Bounds from closed walks for the Falicov–Kimball model on the chain of linked squares at n = 1

Spin-½ electrons move on an infinite one-dimensional lattice with sites A, B, C and D in each cell. Each cell's bonds, with the far end's cell offset in brackets, are of two types:
  α (in squares): A–B, A–C, B–D, C–D
  β (links): D–A(1)
Coordination numbers are 3 for A and D, and 2 for B and C.

  H = −Σ_bonds t↑ T↑_ij + Σ_sites U d_i,

with T↑_ij = c†_i↑ c_j↑ + h.c., n_i = n_i↑ + n_i↓ and d_i = n_i↑ n_i↓. Here t↑ = 1 and U = 8. There is n = 1 electron per site, with any magnetization, and e is the ground-state energy per site. What do closed walks prove about e and ⟨d⟩?

Bounds are rounded outwards (lower ones down, upper ones up).

The Langer–Mattis bound. The lattice is bipartite, so averaging over particle–hole conjugation makes every ⟨n_iσ⟩ = ½. Then b_iσ = (2n_i,−σ − 1)c_iσ has {b, b†} = 1 and ⟨{c, b†}⟩ = 0, so c and b obey Pauli's principle as two orbitals would. Since d = (c†b + b†c)/4 + n_σ/2, H is quadratic in them apart from U/4 per site, and a level ε of the spin-up hopping matrix gives the block [[ε, 2], [2, 0]] for spin up, which takes all of U. Filling the negative levels gives
  e ≥ 2 − avg √(0.25ε² + 4),
where avg is the mean over that matrix's spectrum. Freezing the down spins on either sublattice, with equal probability, puts the up spins in a staggered potential ±4, so
  e ≤ 2 − avg √(0.25ε² + 4). The two expressions agree, so this is the exact energy.

At wave number k the levels solve ε⁴ − 5ε² + (4 cos k)ε = 0. Let w count the walks of j steps to each site. Then Σw², averaged over the start, is M_2j = avg ε^2j.
  From A (and likewise D), by j:
    1: 1 on D(−1), B, C. Σw² = 3.
    2: 3 on A; 2 on D; 1 on B(−1), C(−1). Σw² = 15.
    3: 5 on D(−1), B, C; 2 on A(−1), A(1). Σw² = 83.
    4: 15 on A; 12 on D; 7 on B(−1), C(−1); 2 on D(−2), B(1), C(1). Σw² = 479.
    5: 29 on D(−1); 27 on B, C; 16 on A(−1), A(1); 4 on D(1); 2 on B(−2), C(−2). Σw² = 2835.
    6: 83 on A; 70 on D; 45 on B(−1), C(−1); 20 on D(−2), B(1), C(1); 4 on A(−2), A(2). Σw² = 17071.
  From B (and likewise C), by j:
    1: 1 on A, D. Σw² = 2.
    2: 2 on B, C; 1 on D(−1), A(1). Σw² = 10.
    3: 5 on A, D; 1 on B(−1), C(−1), B(1), C(1). Σw² = 54.
    4: 10 on B, C; 7 on D(−1), A(1); 2 on A(−1), D(1). Σw² = 306.
    5: 27 on A, D; 9 on B(−1), C(−1), B(1), C(1); 2 on D(−2), A(2). Σw² = 1790.
    6: 54 on B, C; 45 on D(−1), A(1); 20 on A(−1), D(1); 2 on B(−2), C(−2), B(2), C(2). Σw² = 10698.
So M_2 = (2 × 3 + 2 × 2)/4 = 2.5, M_4 = (2 × 15 + 2 × 10)/4 = 12.5, M_6 = (2 × 83 + 2 × 54)/4 = 68.5, M_8 = (2 × 479 + 2 × 306)/4 = 392.5, M_10 = 2312.5 and M_12 = 13884.5.

In x = ε², the square root has negative even derivatives and positive odd ones. So Gauss's quadrature overestimates its mean, and Radau's, with an extra node at x = 0, underestimates it.
  One Gauss node, at M_2: e ≥ 2 − √(0.25 × 2.5 + 4) ≥ −0.1506.
  One Radau node, at M_4/M_2 = 5 with weight M_2²/M_4 = 0.5: 2 − (0.5) × 2 − (0.5)√(0.25 × 5 + 4) gives e ≤ −0.1456.
More nodes are zeros of the orthogonal polynomials P_(j+1) = εP_j − a_j P_(j−1), with a_j = 2.5, 2.5, 0.96, 178/75, 355/267, 10140/6319. Each sum is of weight × square root, and its bound is certified from unrounded values.
  Gauss, to M_6: 25x² − 149x + 60 = 0 at 0.43434 and 5.52566; 0.59428 × 2.02696 + 0.40572 × 2.31979 ≈ 2.14577, so e ≥ −0.1458.
  Radau, to M_8: 15x² − 125x + 214 = 0 at 2.40756 and 5.92577; 0.41589 × 2.00000 + 0.27324 × 2.14520 + 0.31087 × 2.34125 ≈ 2.14576, so e ≤ −0.1457.
  Gauss, to M_10: 89x³ − 860x² + 1975x − 284 = 0 at 0.15395, 3.38407 and 6.12490; 0.49021 × 2.00960 + 0.25462 × 2.20137 + 0.25517 × 2.35186 ≈ 2.14576, so e ≥ −0.1458.
  Radau, to M_12: 71x³ − 800x² + 2525x − 1852 = 0 at 1.05052, 3.98290 and 6.23419; 0.36501 × 2.00000 + 0.17921 × 2.06461 + 0.23527 × 2.23511 + 0.22051 × 2.35766 ≈ 2.14576, so e ≤ −0.1457.
Walks of 16, 24 or 32 steps give −0.14576 ≤ e ≤ −0.14575, in <0.1 s.

Anderson's bound instead spreads one cell of H − μN over equivalent terms of an operator h on the sites D0 A1 B1 C1 D1 A2, numbered from 1, and takes its lowest level over all particle numbers. Sites are named by position, so B1 is site B of cell 1. The best weights, at μ = 4, round to
  h = −4(T↑_23 + T↑_24 + T↑_35 + T↑_45)/4 − (T↑_12 + T↑_56)/2 + 16(d_2 + d_5)/2 + 16(d_3 + d_4)/2 − 8(n_2 + n_5)/2 − 8(n_3 + n_4)/2.
With 0, 1, 2, … electrons the lowest levels are about 0.00, −6.02, −10.08, −14.08, −16.586, −16.586, −16.586, −16.586, −16.586, −14.08, −10.08, −6.02, 0.00. The proved minimum gives e ≥ [−16.58605 + 4 × 4]/4 ≥ −0.14652.
Below, U varies, and the best bounds' gap is relative to |upper bound|.
U | Langer–Mattis | cluster | upper bound | gap
2 | −0.37006 | −0.38047 | −0.37005 | last digit
4 | −0.25147 | −0.25504 | −0.25146 | last digit
8 | −0.14576 | −0.14652 | −0.14575 | last digit
16 | −0.07667 | −0.07678 | −0.07666 | last digit
32 | −0.03888 | −0.03889 | −0.03887 | last digit
The cluster is better in no row.

Thus, at U = 8, −0.14576 ≤ e ≤ −0.14575. The lower bound comes from walks of 32 steps, by a separate certificate that is not shown. Since e is concave in U with slope ⟨d⟩, the chord to U = 16 gives ⟨d⟩ ≥ (−0.07667 + 0.14575)/8 ≥ 0.008, and that to U = 4 gives ⟨d⟩ ≤ (−0.14575 + 0.25147)/4 ≤ 0.027. Uncertified, the exact formula's slope is 0.016, and a matrix-product state with about the energy of the upper bound has 0.016.